A band-filling lower bound for the Hubbard model on the square lattice at n = 1/4

Spin-½ electrons move on an infinite two-dimensional lattice. The bond vectors, in the lattice basis, are (1,0), (0,1). Each site has four bonds.

  H = −Σ_bonds t T_ij + Σ_sites U d_i,

with T_ij = Σ_σ (c†_iσ c_jσ + h.c.), n_i = n_i↑ + n_i↓ and d_i = n_i↑ n_i↓. Here t = 1 and U = 2. There are n = 1/4 electrons per site, and e is the ground-state energy per site. How well does Pauli's principle for the Hubbard operators bound e?

Bounds are rounded outwards (lower ones down, upper ones up). Gaps come from the printed numbers.

All sites are equivalent, so a ground state averaged over lattice symmetries and spin rotations has ⟨n_iσ⟩ = 1/8. Split c_σ into ξ_σ = c_σ(1 − n_−σ) and η_σ = c_σ n_−σ. Their mean anticommutators are 7/8 and 1/8, with no cross term. On a site Σ_σ η†η = 2d and ξ†η = 0, so for any μ and λ, H − μN is a quadratic form in (ξ, η). Each level ε of the hopping matrix gives it the block [[ε − μ, ε − λ], [ε − λ, ε − μ + 1]]. Since 0 ≤ A†A ≤ {A, A†} for any sum A of these operators, the matching block of occupations lies between 0 and diag(7/8, 1/8). Its least energy f is the sum of the negative eigenvalues of that diagonal matrix times the form's block. They solve E² − τE + D = 0, with τ the product's trace and D its determinant. With both spins,
  e ≥ 0.25μ + 2 avg f(ε),
where avg is the mean over the levels.

The band is ε = −2 cos k₁ − 2 cos k₂. Let w sum the products of t over the walks of j steps from the origin to each site. By j:
    1: 1 on (−1,0), (0,−1), (0,1), (1,0). Σw² = 4.
    2: 4 on (0,0); 2 on (−1,−1), (−1,1), (1,−1), (1,1); 1 on (−2,0), (0,−2), (0,2), (2,0). Σw² = 36.
    3: 9 on (−1,0), (0,−1), (0,1), (1,0); 3 on (−2,−1), (−2,1), (−1,−2), (−1,2), (1,−2), (1,2), (2,−1), (2,1); 1 on (−3,0), (0,−3), (0,3), (3,0). Σw² = 400.
    4: 36 on (0,0); 24 on 4 sites; 16 on 4 sites; 6 on 4 sites; 4 on 8 sites; 1 on 4 sites. Σw² = 4900.
    5: 100 on 4 sites; 50 on 8 sites; 25 on 4 sites; 10 on 8 sites; 5 on 8 sites; 1 on 4 sites. Σw² = 63504.
    6: 400 on (0,0); 300 on 4 sites; 225 on 4 sites; 120 on 4 sites; 90 on 8 sites; 36 on 4 sites; 20 on 4 sites; 15 on 8 sites; 6 on 8 sites; 1 on 4 sites. Σw² = 853776.
The moment M_j = avg ε^j is (−1)^j w at the start, and M_2j = Σw². So M_2 = 4, M_4 = 36, M_6 = 400 and M_8 = 4900, and odd ones vanish.

A site's |t| add up to 4, so x = ε/4 lies in [−1, 1], and any polynomial p(x) ≤ f there gives a bound. It suffices that p ≤ 0, p ≤ τ and p² − τp + D ≥ 0, which exact root isolation confirms. The mean of x^j is M_j/4^j, shown rounded where it is long.
  μ = −4, λ = −4: τ = ε + 4.125, D = 0.109375ε + 0.4375, p = −0.001, and −1 + 2(−0.001) gives e ≥ −1.0020.
  μ = −2.5, λ = −2.9: τ = ε + 2.625, D = 0.021875ε + 119/3200, p = −0.748x⁴ + 0.767x³ − 0.038x² − 0.081x − 0.009, and −0.625 + 2(−0.009 − 0.038 × 0.25 − 0.748 × 0.14063) gives e ≥ −0.8724.
  μ = −2.7, λ = −3.2: τ = ε + 2.825, D = −7/256, p = −0.468x⁶ + 0.797x⁵ − 0.278x⁴ − 0.102x³ + 0.03x² + 0.019x − 0.013, and −0.675 + 2(−0.013 + 0.03 × 0.25 − 0.278 × 0.14063 − 0.468 × 25/256) gives e ≥ −0.8556.
For the last, with each entry rounded from its exact value:
ε | τ | D | roots | f | p
−4 | −1.175 | −0.027 | −1.198, 0.023 | −1.198 | −1.443
−3 | −0.175 | −0.027 | −0.275, 0.100 | −0.275 | −0.328
−2 | 0.825 | −0.027 | −0.032, 0.857 | −0.032 | −0.052
−1 | 1.825 | −0.027 | −0.015, 1.840 | −0.015 | −0.016
0 | 2.825 | −0.027 | −0.010, 2.835 | −0.010 | −0.013
1 | 3.825 | −0.027 | −0.007, 3.832 | −0.007 | −0.008
2 | 4.825 | −0.027 | −0.006, 4.831 | −0.006 | −0.009
3 | 5.825 | −0.027 | −0.005, 5.830 | −0.005 | −0.007
4 | 6.825 | −0.027 | −0.004, 6.829 | −0.004 | −0.015

Upper bounds come from trial states. Uncorrelated sites, filled at random so as to minimize just the on-site terms, have energy 0. A Hartree–Fock state with no appreciable local spins and about equal densities on all sites gives e ≤ −0.7842. Separate strips holding 7/8 of the bonds, in matrix-product states of bond dimension 50, give e ≤ −0.7260. A gap is the distance from a lower bound to −0.7842, relative to the energy 0.7842 gained over the uncorrelated sites.

Higher degrees use longer walks:
highest degree allowed | μ | λ | lower bound | gap | seconds
2 | −4 | −4 | −1.0020 | 28% | 0.2
4 | −2.5 | −2.9 | −0.8724 | 11% | 0.2
6 | −2.7 | −3.2 | −0.8556 | 9.1% | 0.2
8 | −2.52 | −2.94 | −0.8247 | 5.2% | 0.2
12 | −2.52 | −2.91 | −0.8123 | 3.6% | 0.3
16 | −2.53 | −2.9 | −0.8085 | 3.1% | 0.3
24 | −2.52 | −2.87 | −0.8058 | 2.8% | 0.7

Bounding the two parts of H separately gives −0.8205 for the free band (at degree 24) and 0 for the on-site term, a gap of 4.6%. With λ = μ, so that no multiple of ξ†η = 0 is added to H − μ Σ c†c, degree 24 gives −0.8172 in place of −0.8058.

Anderson's bound instead spreads one cell of H − μN over equivalent terms of an operator h on the sites 00 01 02 10 11 12, numbered from 1, and takes its lowest level over all particle numbers. Sites are named by position, so 10 is the site at (1,0). The best weights, at μ = −3.72, round to
  h = −1.24(T_12 + T_23 + T_45 + T_56)/4 − 0.31(T_14 + T_36)/2 − 0.45 T_25 + 0.91(d_1 + d_3 + d_4 + d_6)/4 + 1.09(d_2 + d_5)/2 + 1.72(n_1 + n_3 + n_4 + n_6)/4 + 2(n_2 + n_5)/2.
With 0, 1, 2, … electrons the lowest levels are about 0.000, −0.047, −0.047, 0.26, 0.61, 1.12, 1.65, 2.39, 3.18, 4.21, 5.35, 7.30, 9.44. The proved minimum gives e ≥ −0.0474 − 3.72 × 0.25 = −0.9774. A separate certificate, not shown, has less rounded coefficients, and its own minimum over all particle numbers gives −0.9772.
Below, U varies, and new upper bounds are from mean-field states.
U | separate parts | degree 24 | cluster | upper bound
0.5 | −0.8205 | −0.8142 | −0.9935 | −0.8083
1 | −0.8205 | −0.8102 | −0.9875 | −0.8004
2 | −0.8205 | −0.8058 | −0.9772 | −0.7842
4 | −0.8205 | −0.8033 | −0.9615 | −0.7533
8 | −0.8205 | −0.8016 | −0.9421 | −0.6910
The cluster never beats the degree-24 bound here.

Result: −0.8058 ≤ e ≤ −0.7842, a gap of 2.8%. The lower bound comes from band filling at degree 24, by a separate certificate that is not shown.